Is there a gap in a qutrit chain with the moves 01 ↔ 10 and 02 ↔ 11 ↔ 20?

Each site of an infinite chain has the states |0⟩, |1⟩, |2⟩, and H = Σhᵢ, where hᵢ acts on 2 consecutive sites as P₁ + P₂ + P₃, with orthogonal projectors on
P₁: |01⟩ − |10⟩
P₂: |02⟩ + 3|11⟩ − |20⟩
P₃: the span of |12⟩, |21⟩, |22⟩
Bound Δ, the infimum of the positive spectrum over all finite defects and domain walls between zero-energy states.

Lower bounds on the levels εₘ are rounded down.

The moves conserve the count N(1) + 2N(2). Up to period 3, the repeating pattern on which no term acts is 0.

On 3 sites, h₁+h₂ splits the strings on which it acts into connected classes:
001 010 100: [[1,−1,0], [−1,2,−1], [0,−1,1]]/2, eigenvalues 0, 1/2, 3/2
002 011 020 101 110 200: [[2,6,−2,0,0,0], [6,29,−6,−11,0,0], [−2,−6,4,0,6,−2], [0,−11,0,22,−11,0], [0,0,6,−11,29,−6], [0,0,−2,0,−6,2]]/22, eigenvalues 0 (×2), 1/11, 1/2, 3/2, 21/11
012 021 102 111 120 201 210: [[33,0,−11,0,0,0,0], [0,24,0,6,0,−2,0], [−11,0,13,6,−2,0,0], [0,6,6,36,−6,−6,0], [0,0,−2,−6,24,0,0], [0,−2,0,−6,0,13,−11], [0,0,0,0,0,−11,33]]/22, characteristic polynomial (x − 2)(22x³ − 62x² + 48x − 9)(22x³ − 70x² + 64x − 15), eigenvalues 0.277, 0.360, 0.902, 1.10, …
022 112 202 211 220: [[12,3,−1,0,0], [3,20,−3,0,0], [−1,−3,2,3,−1], [0,0,3,20,−3], [0,0,−1,−3,12]]/11, eigenvalues 1/11, 1 (×2), 21/11, 2
121 (and 4 more with this spectrum): 2

Lower bounds. Let εₘ be the least nonzero level of m consecutive terms with open ends. Terms more than 1 apart commute, so their products are ≥ 0, and ‖h‖ ≤ 1. Squaring the block and adding its translates, as Knabe did, then gives Δ ≥ (mεₘ − 1)/(m − 1), which no length below makes positive. A semidefinite program also looks for a γ for which H² − γH splits into positive m-term pieces and positive distant products, so Δ ≥ γ.
m | largest matrix | εₘ ≥ | in the class of | unknowns in the program | γ | seconds
2 | 7 | 1/11 | 002 | 5 | fails (≈ −0.82) | 0.02
3 | 19 | 0.0347 | 0022 | 61 | fails (≈ −0.14) | 0.04
4 | 51 | 0.0171 | 00022 | – | not run | 0.02
5 | 141 | 0.00976 | 000022 | – | not run | 0.05

Upper bounds. H maps a finite defect in such patterns only to other shapes and positions of it, and any positive level among these is at least Δ (z is the Bloch phase per step, tried at ±1). A search of hundreds of defects for low levels gave this example:
- …000 1 000… only hops, in steps of 1. On it 2H = 2 − z − z⁻¹. Its rank is 0 at z = 1 but 1 at z = −1. So a band rises continuously from zero, as about 0.50 times the squared change in wave number.

Hence Δ = 0, and no block of any length could give a positive bound.